Onsager's bound for 168 fermions with twelve internal states around a charge 168

In atomic units and in the continuum, 168 fermions of unit mass, each with twelve internal states, around a fixed charge 168 have H = Σ (pᵢ²/2 − 168/rᵢ) + Σ 1/rᵢⱼ, with 14028 pairs. Bound the lowest energy E.

Final and intermediate bounds are rounded outwards (lower ones down, upper ones up), with their coefficients rounded in the safe direction. Gaps and percentages come from the printed numbers.

1. Bare shells. The repulsion is positive and can be dropped. The levels −14112/n², with 12n² places each, fill as 12, 48, 108, so E ≥ −14112·(12 + 48/4 + 108/9) ≥ −508100.

2. Screened shells. Let v = δ/(e^(δr) − 1). Lowering the centrifugal 1/r² to v² + δv makes −168v solvable (Eckart), with levels −(168/n − nδ/2)²/2 for all ℓ < n. Once n²δ ≥ 336 a level counts as 0, which is higher. Their filled sum is at least
S = −6(168 − δ/2)² − 24(84 − δ)² − 54(56 − 3δ/2)² = −508032 + 14112δ − 147δ².
A cloud with potential Q(1/r − v) turns p²/2 − 168/r into Q/168 of the screened operator plus 1 − Q/168 of the bare one, and each is filled separately.

3. One kernel for everything. The kernel w = 1/r − v has a positive Fourier transform (Mathieu's inequality), and w(0) = δ/2. So the w-energy of 168 unit charges and a central −Q, self-energies included, isn't negative: Σ 1/rᵢⱼ ≥ QΣ w(rᵢ) − (168 + Q²)δ/4. Here and below, the rows show the best Q from a scan of integers, and a few others.
Q = 84: E ≥ (1/2)S − (1/2)·508100 − (168/4 + 7056/4)δ ≥ −508100 + 5250δ − 73.5δ², at least −414400 for δ = 36.
Q = 112: E ≥ (2/3)S − (1/3)·508100 − (168/4 + 12544/4)δ ≥ −508100 + 6230δ − 98δ², at least −409100 for δ = 32.
Q = 168: E ≥ S − (168/4 + 28224/4)δ ≥ −508100 + 7014δ − 147δ², at least −424500 for δ = 24.

4. Onsager's inequality. The kernel (1 − e^(−μr))/r < 1/r is positive definite, and completing its square about a potential u(r)/r with u(0) = 0 gives Σ 1/rᵢⱼ ≥ Σ u(rᵢ)/rᵢ − ½∫(u′² + u″²/μ²)dr − 84μ. For u = Q(1 − rv) the integral term is Q²(δ + δ³/(5μ²))(15 − π²)/36, and (15 − π²)/36 < 1/7. The best μ/δ is near (Q²/1470)^(1/3).
Q = 84, μ = 1.7δ: E ≥ (1/2)S − (1/2)·508100 − (7056/7 + 7056/(35·1.7²) + 168·1.7/2)δ ≥ −508100 + 5835δ − 73.5δ², at least −392300 for δ = 40.
Q = 126, μ = 2.2δ: E ≥ (3/4)S − (1/4)·508100 − (15876/7 + 15876/(35·2.2²) + 168·2.2/2)δ ≥ −508100 + 8037δ − 110.3δ², at least −361800 for δ = 36.
Q = 168, μ = 2.7δ: E ≥ S − (28224/7 + 28224/(35·2.7²) + 168·2.7/2)δ ≥ −508100 + 9742δ − 147δ², at least −346700 for δ = 33.

5. A trial state. For this bound, take the filling 1s¹² 2p³⁶ 2s¹² 3d⁶⁰ 3s¹² 3p³⁶, which needn't be the atom's own. Average over determinants and drop exchange. By Newton's theorem each pair repels by at most ⟨1/r⟩ of its later member, so each subshell sees a point charge Z* and can be hydrogenic. Within a nodeless one there is a further factor 1 − C(4n, 2n)/16ⁿ, at most 5/8 for 1s, 0.73 for 2p and 0.78 for 3d. Some combination of hydrogenic 2p and 3p is orthogonal to the 2p already chosen, and serves as 3p with energy at most −Z*²/18; likewise for 2s and 3s.
1s¹²: Z* = 168 − 5.5·5/8 = 164.5625, energy −12·164.5625²/2 ≤ −162484
2p³⁶: Z* = 168 − 12 − 17.5·0.73 = 143.225, energy −36·143.225²/8 ≤ −92310
2s¹²: Z* = 168 − 48 − 5.5 = 114.5, energy −12·114.5²/8 ≤ −19665
3d⁶⁰: Z* = 168 − 60 − 29.5·0.78 = 84.99, energy −60·84.99²/18 ≤ −24077
3s¹²: Z* = 168 − 120 − 5.5 = 42.5, energy −12·42.5²/18 ≤ −1204
3p³⁶: Z* = 168 − 132 − 17.5 = 18.5, energy −36·18.5²/18 ≤ −684
The sum is −300424, and rounding up, E ≤ −300400.

Result: −346700 ≤ E ≤ −300400. Relative to the trial state's total binding, 300400, the gaps are 69.1% (no repulsion), 36.2% (Onsager, one kernel) and 15.4% (Onsager). Screening with Q = 168 closes 77.7% of the first gap.

Uncertified slack: at Q = 168 and δ = 33 the true one-particle levels are 1s¹² −11476, 2s¹² −1301, 2p³⁶ −1215, 3s¹² −21, with 96 left near zero. They sum to about −197316, against S ≈ −202419, so step 2 loses 5103. A numerical mean field with exchange gives −314591, which is 14191 below the trial bound. That leaves 27006 of the gap 46300 to Onsager's step and that estimate's own error.

Second case. 168 fermions of unit mass, each with twelve internal states, around a fixed charge 169 have H = Σ (pᵢ²/2 − 169/rᵢ) + Σ 1/rᵢⱼ, with 14028 pairs.

1. Bare shells. The levels −28561/(2n²), with 12n² places each, fill as 12, 48, 108, so E ≥ −(28561/2)·(12 + 48/4 + 108/9) ≥ −514100.

2. Screened shells. Their filled sum is at least
S = −6(169 − δ/2)² − 24(169/2 − δ)² − 54(169/3 − 3δ/2)² = −514098 + 14196δ − 147δ².

3. Onsager's inequality. The kernel (1 − e^(−μr))/r < 1/r is positive definite, and completing its square about a potential u(r)/r with u(0) = 0 gives Σ 1/rᵢⱼ ≥ Σ u(rᵢ)/rᵢ − ½∫(u′² + u″²/μ²)dr − 84μ. The best μ/δ is near (Q²/1470)^(1/3).
Q = 84, μ = 1.7δ: E ≥ (84/169)S − (85/169)·514100 − (7056/7 + 7056/(35·1.7²) + 168·1.7/2)δ ≥ −514100 + 5835δ − 73.07δ², at least −397700 for δ = 40.
Q = 126, μ = 2.2δ: E ≥ (126/169)S − (43/169)·514100 − (15876/7 + 15876/(35·2.2²) + 168·2.2/2)δ ≥ −514100 + 8037δ − 109.6δ², at least −366800 for δ = 37.
Q = 168, μ = 2.7δ: E ≥ (168/169)S − (1/169)·514100 − (28224/7 + 28224/(35·2.7²) + 168·2.7/2)δ ≥ −514100 + 9742δ − 146.2δ², at least −351900 for δ = 33.
Q = 169, μ = 2.7δ: E ≥ S − (28561/7 + 28561/(35·2.7²) + 168·2.7/2)δ ≥ −514100 + 9777δ − 147δ², at least −351600 for δ = 33.

4. A trial state.
1s¹²: Z* = 169 − 5.5·5/8 = 165.5625, energy −12·165.5625²/2 ≤ −164465
2p³⁶: Z* = 169 − 12 − 17.5·0.73 = 144.225, energy −36·144.225²/8 ≤ −93603
2s¹²: Z* = 169 − 48 − 5.5 = 115.5, energy −12·115.5²/8 ≤ −20010
3d⁶⁰: Z* = 169 − 60 − 29.5·0.78 = 85.99, energy −60·85.99²/18 ≤ −24647
3s¹²: Z* = 169 − 120 − 5.5 = 43.5, energy −12·43.5²/18 ≤ −1261
3p³⁶: Z* = 169 − 132 − 17.5 = 19.5, energy −36·19.5²/18 ≤ −760
The sum is −304746, and rounding up, E ≤ −304700.

Result: −351600 ≤ E ≤ −304700. Relative to the trial state's total binding, 304700, the gaps are 68.7% (no repulsion) and 15.4% (Onsager). Screening with Q = 169 closes 77.6% of the first gap.

Uncertified slack: at Q = 169 and δ = 33 the true one-particle levels are 1s¹² −11628, 2s¹² −1326, 2p³⁶ −1241, 3s¹² −23, with 96 left near zero. They sum to about −200400, against S ≈ −205713, so step 2 loses 5313. A numerical mean field with exchange gives −319133, which is 14433 below the trial bound. That leaves 27154 of the gap 46900 to Onsager's step and that estimate's own error.

Rescaling step 1 shows that a state with kinetic energy T has a nuclear attraction of at most 2√(514100T). In the state of energy E, T = −E ≥ 304700 by the virial theorem, and the repulsion is the attraction less 2T. That falls with T here, so ⟨Σ 1/rᵢⱼ⟩ ≤ 2√(514100·304700) − 2·304700 ≤ 183000.